Bosons with three-body repulsion on the Cairo pentagonal lattice at filling 1

Each site of the infinite Cairo pentagonal lattice holds any number of bosons, n = b†b. An A site (1/3 of all) has 4 AB bonds, and a B site has 2 AB bonds and 1 BB bond.
H = −Σ_AB K_ij − ½ Σ_BB K_ij + Σ u_i, with K_ij = b_i†b_j + h.c. and u = ½n(n − 1) + (4/3)n(n − 1)(n − 2).
Bound e, the lowest energy per site at mean density ⟨n⟩ = 1.

Bounds and percentage ranges are rounded outwards (lower ends down, upper ends up). Gaps and other percentages come from the printed numbers.

Anderson's bound writes H as a sum of overlapping cluster Hamiltonians h, each at least its lowest level. A chemical potential handles the density: replacing u by v = u + 1.2n shifts e by 1.2. Each h conserves N = Σ n, so small N can be diagonalized (levels at or near the minimum are rounded down, to certified floors). For the tail of large N, h is bounded by a sum of one-site floors, since ±K_ij ≤ n_i + n_j.
An AB bond, from A to B, has h = −K₁₂ + ¼v₁ + 0.4v₂. On |0, 2⟩, |1, 1⟩, |2, 0⟩ it is [1.36, −√2, 0; −√2, 0.78, −√2; 0, −√2, 0.85]. For N = 0…4 the lowest levels are 0, −0.614, −1.0779, −1.059, −0.256. For whole n the floor is (1/3)n³ − 0.875n² − (19/120)n ≥ 2n − 5.35 on A and (8/15)n³ − 1.4n² + (26/75)n ≥ 2n − 4.64 on B, so h ≥ 2N − 9.99, which is at least 0.01 from N = 5 on.
A BB bond has h = −½K₁₂ + 0.2(v₁ + v₂). On |1, 1⟩, |2, 0⟩ (symmetrized) it is [0.48, −1; −1, 0.68]. For N = 0…4 the lowest levels are 0, −0.26, −0.425, −0.312, 0.275. For whole n the floor is (4/15)n³ − 0.7n² + (13/75)n ≥ 2n − 4.58 on each end, so h ≥ 2N − 9.16, which is at least 0.84 from N = 5 on.
So e ≥ −1.2 + 4/3 × (−1.0779) + 1/3 × (−0.425) ≥ −2.779.

For the star of bonds around an A site, let h be 0.93u + 1.36n at the centre, plus the mean of 1.42u + 2.3n − 3.56K over its 4 AB neighbours. For N = 0…10 the lowest levels are 0, −0.855, −1.556, −2.008, −2.2316, −2.2326, −1.998, −1.492, −0.641, 0.673, 2.628. For whole n the floor is 1.24n³ − 3.255n² − 0.185n ≥ 3n − 9.47 on the centre and (71/150)n³ − 1.2425n² + (109/240)n ≥ 3n − 6.275 on each of 4 tips, so h ≥ 3N − 34.57, which is at least −1.57 from N = 11 on.
For the star of bonds around a B site, let h be 0.21u + 0.24n at the centre, plus the mean of 0.035u + 0.085n − 0.22K over its 2 AB neighbours, plus 0.08u + 0.14n − 0.25K for its BB neighbour. For N = 0…7 the lowest levels are 0, −0.131, −0.23, −0.29, −0.3191, −0.317, −0.277, −0.184, and none is below −0.025 from there to N = 10. For whole n the floor is 0.28n³ − 0.735n² + 0.225n ≥ 0.45n − 1.15 on the centre, (7/300)n³ − 0.06125n² − (71/2400)n ≥ 0.45n − 1.405 on each of 2 tips and (8/75)n³ − 0.28n² + (19/300)n ≥ 0.45n − 1.04 on one tip, so h ≥ 0.45N − 5, which is at least −0.05 from N = 11 on.
The stars add up to H with u replaced by u + 1.53n, so e ≥ −1.53 + 1/3 × (−2.2326) + 2/3 × (−0.3191) ≥ −2.487.

Trial states bound e from above. The best Gutzwiller product of one-site states that was found has probabilities P(0), P(1), … ≈ 0.213, 0.465, 0.288, 0.033, 0.001, <0.001, … with |⟨b⟩| = 1.01 on A, and 0.304, 0.478, 0.205, 0.013, <0.001, … with |⟨b⟩| = 0.92 on B. From its unrounded amplitudes, on-site energy 0.464 and hopping −2.752 give e ≤ −2.288. Products of clusters of 2 sites, holding 1/4 of the AB bonds and 1/2 of the BB bonds, give −2.303. Those of 4 sites, holding 9/16 of the AB bonds, give −2.320.

In the table, a cluster's bonds first have equal weights within a class, each with its share of its ends. Then each u, n and bond gets its own weight. The chemical potential is optimized for every entry. Sectors up to the listed N (lower for a row's smaller clusters) are certified one by one, on symmetric states, which hold the lowest level by Perron–Frobenius. A double star is a bond and every bond that touches it. Gaps from the reweighted bounds to −2.320 are relative to T = 2.77, the size of the hopping energy in the cluster product.
clusters | sites | N ≤ | states in the largest sector | e ≥ (equal) | e ≥ (reweighted) | gap | seconds
bonds | 2, 2 | 24 | 25 | −2.778 | −2.770 | 16% | 0.2
stars | 5, 4 | 13 | 194 | −2.502 | −2.487 | 6.0% | 0.6
pentagons | 5 | 13 | 1204 | −2.507 | −2.502 | 6.6% | 0.7
double stars | 7, 6 | 17 | 25038 | −2.468 | −2.441 | 4.4% | 18

Once averaged over the lattice's symmetries, a state has the same ⟨n⟩, ⟨u⟩ and ⟨K⟩ throughout each class, and reweighting exploits that. The optimum of the equally weighted double stars has these uncertified averages (leaving out a cluster whose bonds' best weights are nearly 0, where any missing share lies):
part | averages | its best share of the class's u or K
α: 1 B site of degree 3 | ⟨n⟩ = 0.91, ⟨u⟩ = 0.30 | 0.52
β: 1 A site of degree 4 | ⟨n⟩ = 1.15, ⟨u⟩ = 0.62 | 0.90
γ: 3 B sites of degree 1 | ⟨n⟩ = 0.94, ⟨u⟩ = 0.30 | 0.40
δ: 1 A site of degree 1 | ⟨n⟩ = 1.22, ⟨u⟩ = 0.60 | 0.09
ε: 1 B site of degree 1 | ⟨n⟩ = 0.90, ⟨u⟩ = 0.24 | 0.07
1 AB bond α–β | ⟨K⟩ = 1.83 | 0.34
3 AB bonds β–γ | ⟨K⟩ = 1.95 | 0.52
1 AB bond α–δ | ⟨K⟩ = 1.99 | 0.13
1 BB bond α–ε | ⟨K⟩ = 1.69 | 0.97
After reweighting, ⟨u⟩ = 0.30 on B sites, ⟨u⟩ = 0.62 on A sites, ⟨K⟩ = 1.92 on AB bonds and ⟨K⟩ = 1.72 on BB bonds. Leaving the weights of n, of u or of the bonds unoptimized gives −2.454, −2.459 or −2.465. With all weights free, also making equivalent sites agree on every P(n) up to n = 4 gives −2.440. Thus −2.440 ≤ e ≤ −2.320, and the Gutzwiller bound is too high by 1.1% to 5.5% of T.

With the hopping scaled by s, using reweighted stars:
s | e ≥ | Gutzwiller e ≤ | its largest |⟨b⟩|
1/4 | −0.426 | −0.349 | 0.90
1/2 | −1.083 | −0.957 | 0.96
3/4 | −1.776 | −1.610 | 0.99
5/4 | −3.211 | −2.983 | 1.03
3/2 | −3.943 | −3.691 | 1.04
2 | −5.426 | −5.131 | 1.06
As e is concave in s, the true hopping energy at s = 1 is at least (−5.426 + 2.32)/1 = −3.106 and at most (−2.32 + 0.426)/0.75 < −2.525.